Quantum Max Cut on a graph with 7 vertices and 12 edges

On 7 qubits, hᵢⱼ = (1 − SWAPᵢⱼ)/2 projects on a singlet. Bound the top eigenvalue λ of Σ hᵢⱼ over the 12 edges 1–2, 1–5, 2–3, 2–4, 2–5, 2–6, 3–4, 3–7, 4–5, 5–6, 5–7, 6–7.

Bounds are rounded outwards (lower ones down, upper ones up). Percentages come from the printed bounds, and the share of λ that the matching achieves is rounded down.

Any state's score bounds λ from below. A maximum cut, {1,4,6,7} | {2,3,5}, misses 2–3, 2–5, 6–7, and scores 9/2 as a product state. Singlets on the matching 2–6, 3–7, 4–5 leave 1/4 on the other edges, and score 3 + 9/4 = 5.25.

From above, a star of d edges has Σh ≤ (d+1)/2, so the positive parts of 2⟨h⟩ − 1 form a fractional matching. Its dual, yᵢ + yⱼ ≥ 1 with y = 1/2 on every vertex, gives λ ≤ (12 + 3.5)/2 = 7.75.

Squares of Hermitian operators are nonnegative, and expand by h² = h and {hᵢⱼ, hᵢₖ} = (hᵢⱼ + hᵢₖ − hⱼₖ)/2. Images are under (2 5)(3 7)(4 6).
  (4 − 2(h₁₂ + h₂₆) − (h₂₃ + h₂₄ + h₂₅))² = 16 − 7(h₁₂ + h₂₆) − 4(h₂₃ + h₂₄ + h₂₅) − (h₁₃ + h₁₄ + h₁₅ + h₃₆ + h₄₆ + h₅₆) − 2h₁₆ − 0.5(h₃₄ + h₃₅ + h₄₅), weight 19, 2 images
  (5 − 2h₂₃ − 3(h₃₄ + h₃₇))² = 25 − 10h₂₃ − 13.5(h₃₄ + h₃₇) − 3(h₂₄ + h₂₇) − 4.5h₄₇, weight 7, 2 images
  (7 − 3h₂₄ − 4(h₃₄ + h₄₅))² = 49 − 21h₂₄ − 26(h₃₄ + h₄₅) − 6(h₂₃ + h₂₅) − 8h₃₅, weight 2, 2 images
  (3 − 2(h₁₂ + h₁₅ + h₂₅))² = 9 − 6(h₁₂ + h₁₅ + h₂₅), weight 7
  (3 − 2(h₂₃ + h₂₄ + h₃₄))² = 9 − 6(h₂₃ + h₂₄ + h₃₄), weight 6, 2 images
The weighted sum is ≥ 0, with constant 2×19×16 + 2×7×25 + 2×2×49 + 7×9 + 2×6×9 = 1325. Dropping non-edges, each coefficient of −h should reach 194:
  1–2, 1–5: 19×7 + 19×1 + 7×6 = 194
  2–3, 5–7: 19×4 + 7×10 + 2×6 + 6×6 = 194
  2–4, 5–6: 19×4 + 19×1 + 7×3 + 2×21 + 6×6 = 194
  2–5: 2×19×4 + 2×2×6 + 7×6 = 218
  2–6, 4–5: 19×7 + 19×0.5 + 2×26 = 194.5
  3–4, 6–7: 19×0.5 + 7×13.5 + 2×26 + 6×6 = 192, short by 2 each
  3–7: 2×7×13.5 = 189, short by 5
Since h ≤ 1, λ ≤ (1325 + 9)/194 < 6.8763.

Diagonalization certifies 6.34743 ≤ λ ≤ 6.34744. Measured from the lower end, the stars are 22% off and these squares 8.3%. At level k of a hierarchy, a semidefinite program finds the best sum of squares of degree-k polynomials in Paulis or swaps:
  Pauli level 1 (12 moments): λ ≤ 8.4793, 34% off
  swap level 1 (69 moments): λ ≤ 6.4160, 1.1% off
  Pauli level 2 (69 moments): λ ≤ 6.3646, 0.27% off
  swap level 2 (125 moments, 0.5 s): λ ≤ 6.34744, <0.001% off

Uncertified ⟨h⟩ at swap level 1 (in brackets, the top eigenstate), for one edge of each symmetry class: 0.61 (0.57) on 1–2, 0.47 (0.48) on 2–3, 0.33 (0.37) on 2–4, 0.19 (0.18) on 2–5, 0.74 (0.76) on 2–6, 0.58 (0.50) on 3–4, 0.77 (0.81) on 3–7. The relaxation puts 7.643 on the 21 pairs within {1…7}, where a total spin ≥ 1/2 allows (7 − 1)(7 + 3)/8 = 7.5. That constraint alone gives 6.3948, closing 31% of the gap.

Total spin 7/2 scores 0. For each lower total spin S, the top eigenvalue, and its bound from swap level 1 with ⟨hS²⟩ = S(S+1)⟨h⟩ imposed:
  S = 5/2, irrep [6,1], dimension 7 − 1 = 6: x/2 ≈ 3.230, where x³ − 13x² + 52x − 63 = 0; bound 3.231
  S = 3/2, irrep [5,2], dimension 21 − 7 = 14: 5.369; bound 5.384
  S = 1/2, irrep [4,3], dimension 35 − 21 = 14: 6.347; bound 6.377
Only S = 1/2 has a bound reaching λ.

By the printed squares alone, the matching achieves 5.25/6.8763 ≥ 76.3% of λ.